The curvature of the energy in N for the spin-1/2 XXZ model on two tetrahedra that share an edge

The bonds ⟨ij⟩ are 1–2, 1–3, 1–4, 2–3, 2–4, 3–4, 3–5, 3–6, 4–5, 4–6, 5–6. H = Σ J [Δ SᵢᶻSⱼᶻ − SᵢˣSⱼˣ − SᵢʸSⱼʸ], in the sector whose total Sᶻ is N below its maximum. With E(N) the lowest eigenvalue, is G = E(N + 1) + E(N − 1) − 2E(N) positive?
  (a) N = 3; J = 4 on 1–2, 5–6 and 8 elsewhere; Δ = 0
  (b) N = 3; J = 4; Δ = 1

Bounds are rounded outwards (lower ones down, upper ones up). Percentages come from the rounded numbers as printed.

(a) Take N = 2. No off-diagonal element is positive, so by Perron–Frobenius some ground state is nonnegative and has every symmetry. Up to the site permutations (1 5 2 6), (1 2) and (3 4), the amplitudes (with their weights) are ψ₁ on ↓↓↑↑↑↑ (2), ψ₂ on ↓↑↓↑↑↑ (8), ψ₃ on ↓↑↑↑↓↑ (4), ψ₄ on ↑↑↓↓↑↑ (1). The weight w counts the configurations that share an amplitude. H is symmetric for the squared norm Σ wψ², and ⟨H⟩ = Σ wψ(Hψ)/Σ wψ². On the amplitudes, H acts as
  (Hψ)₁ = −16ψ₂
  (Hψ)₂ = −4ψ₁ − 6ψ₂ − 8ψ₃ − 4ψ₄
  (Hψ)₃ = −16ψ₂ − 4ψ₃
  (Hψ)₄ = −32ψ₂
For any positive ψ, the lowest level is a weighted average of the entry-by-entry ratios Hψ/ψ, as the overlap of ψ with that nonnegative ground state shows. So the least ratio is a lower bound (Barta), while ⟨H⟩ is an upper bound. ψ = (8, 11, 10, 16) gives Hψ = (−176, −242, −216, −352), with ratios −22, −22, −21.6, −22. The least gives E(2) ≥ −22, and ⟨H⟩ = (−2816 − 21296 − 8640 − 5632)/(128 + 968 + 400 + 256) = −4798/219 ≤ −21.9086.

Take N = 3. The amplitudes (with their weights) are ψ₁ on ↓↓↓↑↑↑ (4), ψ₂ on ↓↓↑↑↓↑ (4), ψ₃ on ↓↑↓↓↑↑ (4), ψ₄ on ↓↑↓↑↓↑ (8). Now
  (Hψ)₁ = −4ψ₁ − 8ψ₂ − 8ψ₃
  (Hψ)₂ = −8ψ₁ − 2ψ₂ − 16ψ₄
  (Hψ)₃ = −8ψ₁ − 2ψ₃ − 16ψ₄
  (Hψ)₄ = −8ψ₂ − 8ψ₃ − 8ψ₄
ψ = (26, 33, 33, 33) gives Hψ = (−632, −802, −802, −792), with ratios of about −24.31, −24.30, −24.30, −24. The least gives E(3) ≥ −316/13 ≥ −24.3077, and ⟨H⟩ = (−65728 − 105864 − 105864 − 209088)/(2704 + 4356 + 4356 + 8712) ≤ −24.1724.

Take N = 4. The amplitudes (with their weights) are ψ₁ on ↓↓↓↓↑↑ (2), ψ₂ on ↓↓↓↑↓↑ (8), ψ₃ on ↓↓↑↑↓↓ (1), ψ₄ on ↓↑↓↓↓↑ (4). Now
  (Hψ)₁ = −16ψ₂
  (Hψ)₂ = −4ψ₁ − 6ψ₂ − 4ψ₃ − 8ψ₄
  (Hψ)₃ = −32ψ₂
  (Hψ)₄ = −16ψ₂ − 4ψ₄
ψ = (8, 11, 16, 10) gives Hψ = (−176, −242, −352, −216), with ratios −22, −22, −22, −21.6. The least gives E(4) ≥ −22, and ⟨H⟩ = (−2816 − 21296 − 5632 − 8640)/(128 + 968 + 256 + 400) = −4798/219 ≤ −21.9086.

Hence G ≥ −22 − 22 − 2·(−24.1724) = 4.3448 and G ≤ −21.9086 − 21.9086 − 2·(−24.3077) = 4.7982, a range of 10% of the uncertified numerical value 4.527. So G > 0, and at any chemical potential μ strictly between −2.1724 and 2.1724, E − μN is lower at N = 3 than at 2 or 4.

(b) Take N = 2. Up to the site permutations (1 5 2 6), (1 2) and (3 4), the amplitudes (with their weights) are ψ₁ on ↓↓↑↑↑↑ (2), ψ₂ on ↓↑↓↑↑↑ (8), ψ₃ on ↓↑↑↑↓↑ (4), ψ₄ on ↑↑↓↓↑↑ (1). Now
  (Hψ)₁ = 3ψ₁ − 8ψ₂
  (Hψ)₂ = −2ψ₁ − 5ψ₂ − 4ψ₃ − 2ψ₄
  (Hψ)₃ = −8ψ₂ − 5ψ₃
  (Hψ)₄ = −16ψ₂ − 5ψ₄
ψ = (8, 16, 15, 30) gives Hψ = (−104, −216, −203, −406), with ratios of about −13, −13.5, −13.53, −13.53. The least gives E(2) ≥ −203/15 ≥ −13.5334, and ⟨H⟩ = (−1664 − 27648 − 12180 − 12180)/(128 + 2048 + 900 + 900) = −6709/497 ≤ −13.4989.

Take N = 3. The amplitudes (with their weights) are ψ₁ on ↓↓↓↑↑↑ (4), ψ₂ on ↓↓↑↑↓↑ (4), ψ₃ on ↓↑↓↓↑↑ (4), ψ₄ on ↓↑↓↑↓↑ (8). Now
  (Hψ)₁ = −ψ₁ − 4ψ₂ − 4ψ₃
  (Hψ)₂ = −4ψ₁ − 5ψ₂ − 8ψ₄
  (Hψ)₃ = −4ψ₁ − 5ψ₃ − 8ψ₄
  (Hψ)₄ = −4ψ₂ − 4ψ₃ − 9ψ₄
ψ = (17, 32, 32, 36) gives Hψ = (−273, −516, −516, −580), with ratios of about −16.06, −16.125, −16.125, −16.11. The least gives E(3) ≥ −129/8 = −16.125, and ⟨H⟩ = (−18564 − 66048 − 66048 − 167040)/(1156 + 4096 + 4096 + 10368) ≤ −16.1138.

Take N = 4. The amplitudes (with their weights) are ψ₁ on ↓↓↓↓↑↑ (2), ψ₂ on ↓↓↓↑↓↑ (8), ψ₃ on ↓↓↑↑↓↓ (1), ψ₄ on ↓↑↓↓↓↑ (4). Now
  (Hψ)₁ = 3ψ₁ − 8ψ₂
  (Hψ)₂ = −2ψ₁ − 5ψ₂ − 2ψ₃ − 4ψ₄
  (Hψ)₃ = −16ψ₂ − 5ψ₃
  (Hψ)₄ = −8ψ₂ − 5ψ₄
ψ = (8, 16, 30, 15) gives Hψ = (−104, −216, −406, −203), with ratios of about −13, −13.5, −13.53, −13.53. The least gives E(4) ≥ −203/15 ≥ −13.5334, and ⟨H⟩ = (−1664 − 27648 − 12180 − 12180)/(128 + 2048 + 900 + 900) = −6709/497 ≤ −13.4989.

Hence G ≥ −13.5334 − 13.5334 − 2·(−16.1138) = 5.1608 and G ≤ −13.4989 − 13.4989 − 2·(−16.125) = 5.2522, a range of 1.7% of the numerical value 5.229. So G > 0, and at any chemical potential μ strictly between −2.5804 and 2.5804, E − μN is lower at N = 3 than at 2 or 4.